Proving Temple's hypothesis for ¹A₁, ³A₁ and ³B₂ in LiHe₂H⁶⁺ (75° rhombus, R = 1.25 bohr)

Two electrons move in the continuum around fixed nuclei: He(1), Li, He(2) and H go round a rhombus of side R, whose angle at He(1) is 75°, where R = 1.25. In atomic units Ĥ = h₁ + h₂ + 1/r₁₂, with h = −∇²/2 − 2/r_He(1) − 3/r_Li − 2/r_He(2) − 1/r_H. Energies omit the nuclear repulsion, 2·2/1.25 + 2·6/1.25 + 3/1.522 + 4/1.983 ≈ 16.788. The point group is C2v, with He(1) at (0, 0.99, −0.19), Li at (0, 0, 0.57), He(2) at (0, −0.99, −0.19) and H at (0, 0, −0.95). In each of the sectors ¹A₁ (totally symmetric), ³A₁ and ³B₂ (transforming like y), the levels are E₀ ≤ E₁ ≤ …, with each multiplet counted once. How much repulsion must a bound on E₁ keep for Temple's inequality to bound E₀?

Bounds are rounded outwards (lower ones and ρ down, upper ones up). Gaps and widths come from the printed numbers, and the gaps are rounded up.

For a normalized ψ of K symmetrized correlated Gaussians, λ = ⟨Ĥ⟩ is an upper bound and r = (Ĥ − λ)ψ is the residual. If λ < ρ ≤ E₁, then (Ĥ − E₀)(Ĥ − ρ) ≥ 0, which gives Temple's E₀ ≥ λ − ‖r‖²/(ρ − λ). Even with half its kinetic energy, h is certified to stay above −14.3. So with T the electrons' kinetic energy and any s > 0, Ĥ + c ≥ (T + s)/2 for c = 28.6 + s/2. Dividing the product by Ĥ + c discounts the residual's short wavelengths, and gives the weighted bound E₀ ≥ λ − μ(ρ + c)/(ρ − λ) for a certified μ ≥ 2⟨r|(T + s)⁻¹|r⟩. Both norms are rounded up far enough to cover the rounding of λ.

The states of h below −1.58 are counted by the eigenvalues above 1 of its Birman–Schwinger kernel. Expanding that in 2024 Sturmians, with a bound on the rest, shows that eigenvalue number 29 is at most 0.964, so there are only 28: 12×a₁ + 7×b₂ + 6×b₁ + 3×a₂. Gaussian orbitals |i⟩ approximate those, and 2×b₁ + 3×b₂ + 5×a₁ + a₂ more, marked °, allow for correlation. Bounds on their residuals prove h ≥ Σ eᵢ|i⟩⟨i| − 1.58(1 − P), where P projects on all 39. These are the main ones used below, with their radius about the centre of charge, their mean inverse distance from each kind of centre (which shows where they sit) and their e:

orbital | √⟨r²⟩ | ⟨1/r_He(1)⟩ | ⟨1/r_Li⟩ | ⟨1/r_H⟩ | e
1a₁ | 0.758 | 0.88 | 2.81 | 0.72 | −8.503
2a₁ | 1.07 | 1.18 | 1.26 | 1.07 | −6.020
1b₂ | 1.14 | 1.41 | 0.88 | 0.79 | −5.995
3a₁ | 1.3 | 1.00 | 0.78 | 1.18 | −4.266
4a₁ | 1.7 | 0.63 | 0.86 | 0.75 | −3.583
2b₂ | 1.5 | 0.77 | 0.88 | 0.65 | −3.466
5a₁ | 1.7 | 0.67 | 0.86 | 0.69 | −3.115
6a₁ | 2.1 | 0.54 | 0.63 | 0.62 | −2.790
3b₂ | 2.3 | 0.62 | 0.55 | 0.49 | −2.776
7a₁ | 2.4 | 0.57 | 0.55 | 0.49 | −2.255
8a₁ | 2.6 | 0.51 | 0.51 | 0.51 | −2.144
14a₁° | 2.0 | 0.79 | 0.94 | 0.79 | −1.028
17a₁° | 2.0 | 0.72 | 2.31 | 0.65 | −0.382

Without repulsion a configuration has its bare energy, the sum of its e. A state with an electron outside P is only known to lie above −8.503 − 1.58 = −10.083, a ceiling on every bound from these orbitals. Bazley's projection restores part of the repulsion: by Cauchy–Schwarz, 1/r₁₂ is at least the operator that is (Q r₁₂ Q)⁻¹ on a set Q of configurations and 0 elsewhere, so that replacement lowers every level. A bound is set either by an eigenvalue of the matrix inside Q or by something left outside. Q starts from the lowest two configurations. Each later step adds the lowest one outside if that holds the bound down, and otherwise the one that gains most at that step. The first few give a certificate: with their bare energies D on a diagonal and a rounded matrix M ≥ Q r₁₂ Q, completing squares in D + M⁻¹ − x leaves as many negative ones as there are eigenvalues below x. That is done with the exact M⁻¹ and shown rounded, without terms under 0.0005, and rounding M and x can leave it a little below the table's row for the same configurations. The conclusions use each table's last row, and not these short certificates. Each table also shows how far below λ the two bounds on E₀ fall with that ρ, rounded up.

¹A₁ has 17·18/2 (a₁⊗a₁) + 10·11/2 (b₂⊗b₂) + 8·9/2 (b₁⊗b₁) + 4·5/2 (a₂⊗a₂) = 254 configurations. With K = 256 (53 s), λ = −15.4264591, ‖r‖² = 0.352, s = 5, c = 31.1 and μ = 6.59×10⁻⁶.

added to Q | its bare energy | ρ set by | ρ | ρ − λ | Temple gap | weighted gap
nothing |  | 1a₁ 2a₁ | −14.523 | 0.9034591 | 0.390 | 0.0001210
(1a₁)² | −8.503 − 8.503 = −17.006 | 1a₁ 2a₁ | −14.523 | 0.9034591 | 0.390 | 0.0001210
1a₁ 2a₁ | −8.503 − 6.020 = −14.523 | Q's matrix | −13.592 | 1.8344591 | 0.192 | 0.0000629
1a₁ 5a₁ | −8.503 − 3.115 = −11.618 | Q's matrix | −13.567 | 1.8594591 | 0.190 | 0.0000622
(1b₂)² | −5.995 − 5.995 = −11.990 | Q's matrix | −13.553 | 1.8734591 | 0.188 | 0.0000618
1a₁ 6a₁ | −8.503 − 2.790 = −11.293 | Q's matrix | −13.541 | 1.8854591 | 0.187 | 0.0000614
1a₁ 17a₁° | −8.503 − 0.382 = −8.885 | Q's matrix | −13.524 | 1.9024591 | 0.186 | 0.0000609
all 254 |  | Q's matrix | −13.425 | 2.0014591 | 0.176 | 0.0000582

Dropping the repulsion already gives ρ > λ. For the first three, with x = −13.568:

rows of M | rows of M⁻¹, to four decimals | diagonal of D + M⁻¹ − x
0.787  −0.235  −0.067 | 1.3639  0.2867  0.0893 | −2.0741
−0.235  1.186  −0.219 | 0.2867  0.9237  0.1283 | −0.0313
−0.067  −0.219  1.726 | 0.0893  0.1283  0.5991 | 2.5491

The quadratic form is about 2.549(v₃ + 0.035v₁ + 0.050v₂)² − 2.077(v₁ − 0.136v₂)² + 0.0006v₂². Outside Q nothing is below 1a₁ 3a₁ at −12.769, so E₁ ≥ −13.568, against the table's −13.567.

³A₁ has 17·16/2 (a₁⊗a₁) + 10·9/2 (b₂⊗b₂) + 8·7/2 (b₁⊗b₁) + 4·3/2 (a₂⊗a₂) = 215 configurations. With K = 256 (50 s), λ = −13.714814, ‖r‖² = 0.411, s = 5, c = 31.1 and μ = 1.42×10⁻⁵.

added to Q | its bare energy | ρ set by | ρ | ρ − λ | Temple gap | weighted gap
nothing |  | 1a₁ 3a₁ | −12.769 | 0.945814 | 0.435 | 0.000276
1a₁ 2a₁ | −8.503 − 6.020 = −14.523 | 1a₁ 3a₁ | −12.769 | 0.945814 | 0.435 | 0.000276
1a₁ 3a₁ | −8.503 − 4.266 = −12.769 | Q's matrix | −12.119 | 1.595814 | 0.258 | 0.000169
1a₁ 8a₁ | −8.503 − 2.144 = −10.647 | Q's matrix | −12.110 | 1.604814 | 0.257 | 0.000169
1a₁ 14a₁° | −8.503 − 1.028 = −9.531 | Q's matrix | −12.100 | 1.614814 | 0.255 | 0.000168
3a₁ 4a₁ | −4.266 − 3.583 = −7.849 | Q's matrix | −12.096 | 1.618814 | 0.254 | 0.000167
1a₁ 7a₁ | −8.503 − 2.255 = −10.758 | Q's matrix | −12.094 | 1.620814 | 0.254 | 0.000167
all 215 |  | Q's matrix | −12.067 | 1.647814 | 0.250 | 0.000165

Dropping the repulsion already gives ρ > λ. For the first three, with x = −12.111:

rows of M | rows of M⁻¹, to four decimals | diagonal of D + M⁻¹ − x
1.381  −0.017  −0.033 | 0.7245  0.0098  0.0105 | −1.6875
−0.017  1.540  −0.268 | 0.0098  0.6617  0.0704 | 0.0037
−0.033  −0.268  2.524 | 0.0105  0.0704  0.4038 | 1.8678

The quadratic form is about 1.868(v₃ + 0.006v₁ + 0.038v₂)² − 1.688(v₁ − 0.006v₂)² + 0.0011v₂². Outside Q nothing is below 1a₁ 4a₁ at −12.086, so E₁ ≥ −12.111, against the table's −12.110.

³B₂ has 17·10 (a₁⊗b₂) + 8·4 (b₁⊗a₂) = 202 configurations. With K = 256 (43 s), λ = −13.7009920, ‖r‖² = 0.263, s = 5, c = 31.1 and μ = 7.75×10⁻⁶.

added to Q | its bare energy | ρ set by | ρ | ρ − λ | Temple gap | weighted gap
nothing |  | 2a₁ 1b₂ | −12.015 | 1.6859920 | 0.156 | 0.0000878
1a₁ 1b₂ | −8.503 − 5.995 = −14.498 | 2a₁ 1b₂ | −12.015 | 1.6859920 | 0.156 | 0.0000878
2a₁ 1b₂ | −6.020 − 5.995 = −12.015 | 1a₁ 2b₂ | −11.969 | 1.7319920 | 0.152 | 0.0000857
1a₁ 2b₂ | −8.503 − 3.466 = −11.969 | Q's matrix | −11.430 | 2.2709920 | 0.116 | 0.0000672
1b₂ 3a₁ | −5.995 − 4.266 = −10.261 | Q's matrix | −11.422 | 2.2789920 | 0.116 | 0.0000670
2a₁ 3b₂ | −6.020 − 2.776 = −8.796 | Q's matrix | −11.415 | 2.2859920 | 0.116 | 0.0000668
3a₁ 2b₂ | −4.266 − 3.466 = −7.732 | Q's matrix | −11.411 | 2.2899920 | 0.115 | 0.0000667
all 202 |  | Q's matrix | −11.380 | 2.3209920 | 0.114 | 0.0000659

Dropping the repulsion already gives ρ > λ. For the first three, with x = −11.431:

rows of M | rows of M⁻¹, to four decimals | diagonal of D + M⁻¹ − x
1.405  −0.142  −0.120 | 0.7227  0.0601  0.0567 | −2.3443
−0.142  1.724  −0.019 | 0.0601  0.5851  0.0118 | 0.0011
−0.120  −0.019  1.550 | 0.0567  0.0118  0.6497 | 0.1117

The quadratic form is about −2.344(v₁ − 0.026v₂ − 0.024v₃)² + 0.113(v₃ + 0.117v₂)² + 0.0011v₂². Outside Q nothing is below 1a₁ 3b₂ at −11.279, so E₁ ≥ −11.431, against the table's −11.430.

Below, E₀ is enclosed by λ and the smallest gap. Separate Ritz calculations bound E₁ from above. The width of E₀'s enclosure is given relative to the ionization energy (the ion's ground energy, from a separate trial function, less this level's upper bound: −8.499 + 15.426 = 6.927 for ¹A₁, −8.499 + 13.714 = 5.215 for ³A₁, −8.499 + 13.700 = 5.201 for ³B₂).

sector | leading configurations of E₀ → E₁ (uncertified) | E₀ | width | E₁ | E₁ − E₀
¹A₁ | (1a₁)² (95%) → 1a₁ 2a₁ (93%) | [−15.4265173, −15.4264591] | 0.00084% | [−13.425, −13.321] | [2.001, 2.106]
³A₁ | 1a₁ 2a₁ (over 99%) → 1a₁ 3a₁ (98%) | [−13.714979, −13.714814] | 0.0032% | [−12.067, −12.045] | [1.647, 1.670]
³B₂ | 1a₁ 1b₂ (over 99%) → 2a₁ 1b₂ (96%) | [−13.7010579, −13.7009920] | 0.0013% | [−11.38, −11.361] | [2.320, 2.341]

The second Ritz value of ψ's Gaussians, −12.036 in ³A₁ and −11.357 in ³B₂, is above E₁ and would be a false ρ. The lowest triplet is ³A₁, as the same methods give ³B₂ ≥ −13.7010579, ³B₁ ≥ −12.086 and ³A₂ ≥ −10.974.